Moment hierarchy for the spin-1/2 Heisenberg model on the bilayer triangular lattice, J = (1, −0.2)

Spins 1/2 sit on the infinite bilayer triangular lattice. Its 2D cell has two sites (A1, A2), and A1(1,0) is A1 shifted by (1,0) cells. Each cell's seven bonds form two symmetry classes:
class 1, J₁ = 1: A1–A1(1,0), A1–A1(0,1), A1–A1(1,−1), A2–A2(1,0), A2–A2(0,1), A2–A2(1,−1) (in a layer, making separate nets)
class 2, J₂ = −0.2: A1–A2 (rungs, making dimers)
H = Σ J Sᵢ·Sⱼ counts each bond once, with ħ = 1. Bound the ground-state energy per site, e.

Bounds and proved ranges are rounded outwards (lower ends down, upper ends up), and a tiny safety margin can shift even round values. Gaps and percentages come from the printed numbers.

Let c₁, c₂ be the means of ⟨S·S⟩ over each class. Then e = 3c₁ − 0.1 c₂. Squares give a first bound. Their four-spin terms cancel by S×S = iS, and an unbonded pair is given its extreme S·S.
Let S be A1's spin, and L₁ the sum over A1(1,0), A1(−1,0), A1(0,1), A1(0,−1), A1(1,−1), A1(−1,1) and L₂ the spin of A2. For U = −3S − 0.5 L₁ + iS×L₁ and V = 1.5 + S·L₁,
  0 ≤ U†·U + V² = 9 + 10S·L₁ + L₁².
On average S·L₁ = 6c₁ and L₁² ≤ 9 + 12c₁, so 72c₁ ≥ −18.
Multiplying by 1/24 gives e ≥ −0.75 + R, with the remainder R = −0.1 c₂. Since c₂ ≤ 1/4, R ≥ −0.025. So e ≥ −0.7750.

Any state bounds e from above. These repeat a unit along the given cell vectors, perhaps with commuting or disjoint gates on top, so that interval arithmetic can evaluate them on the infinite lattice.
optimized unit | repeated by | e ≤
six unentangled spins | (1,1) (1,−2) | −0.4 + 10⁻⁶
six spins with 21 commuting gates exp(−iθSᶻSᶻ), one a bond, in local axes | (1,1) (1,−2) | −0.5203
two 12-site clusters | (3,0) (2,−4) | −0.5007
two 12-site clusters joined by six 4-site gates | (3,0) (2,−4) | −0.5359

The matrix ⟨P†Q⟩ over any list of operators is positive semidefinite in every state. A ground state averaged over symmetries keeps its energy, so entries can be equated under translations and 24 point operations, and many vanish or coincide by spin symmetries and time reversal. Optimizing over the remaining entries, or moments, is a semidefinite program, whose dual certificate is verified in interval arithmetic. The list is centred on A1, with 1 included, and reach is the sum of an operator's sites' distances from the centre, in bonds. For example, with A1, A1(1,0), A2 as sites 0 to 2, the matrix's real part, summed over components, includes
P \ Q | S₀ | S₁ | S₂ | iS₀×S₁ | iS₀×S₂
S₀ | 3/4 | c₁ | c₂ | −c₁ | −c₂
S₁ | c₁ | 3/4 | ⟨S₁·S₂⟩ | c₁ | 0
S₂ | c₂ | ⟨S₁·S₂⟩ | 3/4 | 0 | c₂
iS₀×S₁ | −c₁ | c₁ | 0 | 3/8 − (1/2)c₁ | (1/2)⟨S₁·S₂⟩
iS₀×S₂ | −c₂ | 0 | c₂ | (1/2)⟨S₁·S₂⟩ | 3/8 − (1/2)c₂

rung | operators added (how many) | moments | e ≥ | relative gap to −0.5359 | uncertified c₁, c₂ | seconds
1 | Sᵢ to reach 1 (8) | 5 | −1.2001 | 124% | −0.38, 0.75 | <0.1
2 | Sᵢ to reach 3 (56) | 27 | −1.2001 | 124% | −0.38, 0.75 | <0.1
3 | Sᵢ·Sⱼ on bonds to reach 6 (151) | 156 | −0.7751 | 45% | −0.25, 0.25 | 0.4
4 | Sᵢ×Sⱼ on bonds to reach 5 (121) | 358 | −0.6355 | 19% | −0.21, 0.16 | 1
5 | rank-2 SᵢSⱼ on bonds to reach 6 (151) | 407 | −0.6355 | 19% | −0.21, 0.16 | 2
6 | products of spins two steps apart to reach 2 (99) | 915 | −0.6195 | 16% | −0.20, 0.13 | 3
7 | three-spin products to reach 2 (84) | 989 | −0.6116 | 14% | −0.20, 0.13 | 4
8 | Sᵢ·Sⱼ on bonds to reach 9 (403); Sᵢ×Sⱼ on bonds to reach 7 (241); rank-2 SᵢSⱼ on bonds to reach 10 (457); three-spin products to reach 3 (228) | 2856 | −0.6012 | 12% | −0.20, 0.13 | 49
Rank 2 is the symmetric traceless part of the tensor product, and pairs two steps apart get all three products. Three-spin products live on connected triples, as Sᵢ(Sⱼ·Sₖ) and Sᵢ·(Sⱼ×Sₖ). The levels of a bond require −c₂ ≥ −0.25, but rungs 1 and 2 have −0.75 and −0.75. Rung 3 has −0.25.

Starting from rung 7's −0.6116, each group of operators is either dropped or extended by one shell, and the extensions' gains were used to choose rung 8:
operators | e ≥ if dropped | next reach (how many) | moments | e ≥ if extended
Sᵢ | −0.6218 | 4 (98) | 1200 | −0.6108
Sᵢ·Sⱼ on bonds | −0.6134 | 7 (241) | 1152 | −0.6107
Sᵢ×Sⱼ on bonds | −0.6202 | 6 (151) | 989 | −0.6109
rank-2 SᵢSⱼ on bonds | −0.6116 | 7 (241) | 1475 | −0.6116
products of spins two steps apart | −0.6186 | 3 (207) | 1284 | −0.6102
three-spin products | −0.6195 | 3 (228) | 1259 | −0.6045
Dropping Sᵢ costs most, 0.0102 or 13% of that rung's gap. Of the extensions that were run, that of three-spin products gains most, 0.0071 or 9.4% of that rung's gap. Adding Sᵢ·Sⱼ on bonds gained 0.425 at first, but only 0.0018 of that is lost by dropping them now.

Rung 8 raises the −0.7750 worked out above to −0.6012, with a separate certificate that isn't printed. So −0.6012 ≤ e ≤ −0.5359, which is 0.1359 to 0.2012 below the unentangled state's −0.4. Diagonalizing 18 sites with periods (3,0) (0,3) gives an uncertified −0.5983. Minimizing and maximizing a mean under rung 7 and e ≤ −0.5359 bounds it too.
symmetry-averaged mean | rung 8, uncertified | best trial state | proved range
c₁ | −0.196 | −0.174 | −0.201 to −0.170
c₂ | 0.132 | 0.147 | ≥ −0.312
S·S on A1–A2(1,0) (2 steps) | −0.072 | not run | −0.160 to 0.122
S·S on A1–A1(1,1) (2 steps) | 0.166 | not run | −0.027 to 0.246
S·S on A1–A2(1,1) (3 steps) | 0.138 | not run | ≥ −0.293
S·S on A1–A2(2,0) (3 steps) | −0.064 | not run | ≥ −0.265
S·S on A1–A2(2,1) (4 steps) | −0.069 | not run | not run

At other values of J₂, rung 7 and a state with commuting gates, its repeating unit and angles chosen afresh for each row, give these bounds, beside the rung's uncertified means:
J₂ | e ≥ | e ≤ | relative gap | c₁ | c₂ | S·S on A1–A2(1,0)
−0.8 | −0.6630 | −0.5791 | 14% | −0.20 | 0.19 | −0.11
−0.6 | −0.6441 | −0.5590 | 15% | −0.20 | 0.18 | −0.10
−0.4 | −0.6266 | −0.5394 | 16% | −0.20 | 0.16 | −0.09
0.2 | −0.6130 | −0.5214 | 18% | −0.20 | −0.17 | 0.08
0.6 | −0.6607 | −0.5699 | 16% | −0.19 | −0.30 | 0.11